Ising model on the square lattice of alternating rows, with J₁, J₁′, J₁″ and J₃′

The infinite square lattice of alternating rows consists of the integer points (x, y), of type A for even y and B for odd y, with metric R² = x² + y². Each site has a spin σ = ±1, and H = Σ J σᵢσⱼ, counting each pair once, with couplings labelled by symmetry class.

class | R² | example | pairs per site
1 | 1 | (0,0) to (0,1), A–B | 1
1′ | 1 | (0,0) to (1,0), A–A | 1/2
1″ | 1 | (0,1) to (1,1), B–B | 1/2
3′ | 4 | (0,0) to (2,0), A–A, ends share no class-1 neighbours | 1/2

Bound the ground-state energy per site, E₀, for (J₁, J₁′, J₁″, J₃′) = (−3, 2, −1, 3), (3, 1, 2, 1), (−2, 1, 2, 1) and (3, −3, 1, 2).

With spatial averages C = ⟨σᵢσⱼ⟩, the energy per site is E = J₁C₁ + (1/2)J₁′C₁′ + (1/2)J₁″C₁″ + (1/2)J₃′C₃′. An inequality that holds in every state of a small cluster can be averaged over all the cluster's symmetry images. That makes it a linear constraint on these moments in any configuration, periodic or not. Below, a, b, c, … are the values on a cluster's sites, in order, and brackets give the classes of their pairs. Each step adds a constraint that the last optimum violates, and minimizes E again. The steps were picked from a wider search, with the final certificate known.

For (−3, 2, −1, 3), E = −3C₁ + C₁′ − (1/2)C₁″ + (3/2)C₃′. Term by term, E ≥ −6 at the moments (C₁, C₁′, C₁″, C₃′) = (1, −1, 1, −1).
On the straight row a (0,0), b (1,0), c (2,0) [ab, bc in class 1′; ac in 3′], ⟨(a+b+c)²⟩ = 3 + 4C₁′ + 2C₃′ ≥ 1, as the sum is odd, so L₁ = 1 + 2C₁′ + C₃′ ≥ 0. It was −2 at the last optimum; now linear programming gives E ≥ −5 at (1, 0, 1, −1).
On the square a (1,0), b (1,1), c (0,1), d (0,0) [ab, cd in 1; da in 1′; bc in 1″], one of a = b, b = c, c = d, d ≠ a must fail. Their failure rates obey 2(1 − C₁)/2 + (1 − C₁″)/2 + (1 + C₁′)/2 ≥ 1, or L₂ = 2 − 2C₁ + C₁′ − C₁″ ≥ 0. It was −1; now E ≥ −9/2 at (1, 0, 0, −1).
The certificate is E + 9/2 = (1/4)L₁ + (1/2)L₂ + 2(1 − C₁) + (5/4)(1 + C₃′), in which no term is negative. From above, a search of periodic cells suggests σ = −1 only where x ≡ 0, 1 mod 4 (8-site cell). Per cell 0 of 8, 2 of 4, 2 of 4 and 4 of 4 pairs are antiparallel, which matches the optimum, so E₀ = −9/2.
Relative to the ordering energy (a uniformly random configuration’s energy minus this one’s), 9/2, the gap went 33%, 11%, 0, and dropping one constraint reopens it to 11% (L₁) or 11% (L₂). For general couplings the multipliers are (J₁′ + J₁″)/4 on L₁, −J₁″/2 on L₂, J₁″ − J₁ on (1 − C₁) and (2J₃′ − J₁′ − J₁″)/4 on (1 + C₃′). Varying J₁″ alone, the proof holds for −2 ≤ J₁″ ≤ 0.

For (3, 1, 2, 1), E = 3C₁ + (1/2)C₁′ + C₁″ + (1/2)C₃′. With L₁ and L₂, E ≥ −9/2 at (−1, 0, −1, −1).
On the square a (1,0), b (0,0), c (0,1), d (1,1) [bc, da in 1; ab in 1′; cd in 1″], one of a = b, b ≠ c, c ≠ d, d ≠ a must fail. Their failure rates obey (1 − C₁′)/2 + 2(1 + C₁)/2 + (1 + C₁″)/2 ≥ 1, or L₃ = 2 + 2C₁ − C₁′ + C₁″ ≥ 0. It was −1; now E ≥ −4 at (−1, −1, −1, 1).
The certificate is E + 4 = (1/2)L₁ + (1/2)L₃ + 2(1 + C₁) + (1/2)(1 + C₁″). Take σ = −1 only where x + y ≡ 0 mod 2 (4-site cell). Per cell 4 of 4, 2 of 2, 2 of 2 and 0 of 2 pairs are antiparallel, which matches the optimum, so E₀ = −4.
Relative to the ordering energy, 4, the gap went 13%, 0, and dropping one constraint reopens it to 25% (L₁) or 13% (L₃). The simpler choice of σ = +1 on type A and σ = −1 on type B has moments (−1, 1, 1, 1), so the certificate's nonzero terms are L₁ = 4 and 1 + C₁″ = 2, and it lies (1/2)·4 + (1/2)·2 = 3 above the lower bound.

For (−2, 1, 2, 1), E = −2C₁ + (1/2)C₁′ + C₁″ + (1/2)C₃′. With L₁ to L₃, E ≥ −7/2 at (1, 0, −1, −1).
On the sites of L₃, one of a = b, b = c, c ≠ d, d = a must fail. Their failure rates obey (1 − C₁′)/2 + 2(1 − C₁)/2 + (1 + C₁″)/2 ≥ 1, or L₄ = 2 − 2C₁ − C₁′ + C₁″ ≥ 0. It was −1; now E ≥ −3 at (1, −1, −1, 1).
The certificate is E + 3 = (1/2)L₁ + (1/2)L₄ + (1 − C₁) + (1/2)(1 + C₁″). Take σ = −1 only where x ≡ 0 mod 2 (4-site cell). Per cell 0 of 4, 2 of 2, 2 of 2 and 0 of 2 pairs are antiparallel, which matches the optimum, so E₀ = −3.
Relative to the ordering energy, 3, the gap went 17%, 0, and dropping one constraint reopens it to 33% (L₁) or 17% (L₄). As C₃′ = 1 + L₁ + 2L₄ − 4(1 − C₁) − 2(1 + C₁″), and C₃′ ≤ 1 always, any configuration within ε of E₀ has 1 − 4ε ≤ C₃′ ≤ 1.

For (3, −3, 1, 2), E = 3C₁ − (3/2)C₁′ + (1/2)C₁″ + C₃′. With L₁ to L₄, E ≥ −5 at (−1, 1, 1, −1).
On the sites of L₁, (a−b+c)² ≥ 1 gives L₅ = 1 − 2C₁′ + C₃′ ≥ 0. It was −2; now E ≥ −4 at (−1, 0, 0, −1).
The certificate is E + 4 = (1/2)L₃ + (1/2)L₅ + 2(1 + C₁) + (1/2)(1 + C₃′). Take σ = −1 only where x + 2y ≡ 0, 1 mod 4 (8-site cell). Per cell 8 of 8, 2 of 4, 2 of 4 and 4 of 4 pairs are antiparallel, which matches the optimum, so E₀ = −4.
Relative to the ordering energy, 4, the gap went 25%, 0, and dropping one constraint reopens it to 13% (L₃) or 25% (L₅). For general couplings the multipliers are J₁″/2 on L₃, (−J₁′ − J₁″)/4 on L₅, J₁ − J₁″ on (1 + C₁) and (J₁′ + J₁″ + 2J₃′)/4 on (1 + C₃′). Varying J₁′ alone, the proof holds for −5 ≤ J₁′ ≤ −1. Below −5 the structure is beaten by σ = +1 on type A and σ = −1 on type B, with moments (−1, 1, 1, 1).

The searches whose results were kept took under 0.01 s, with candidate clusters and inequalities already listed.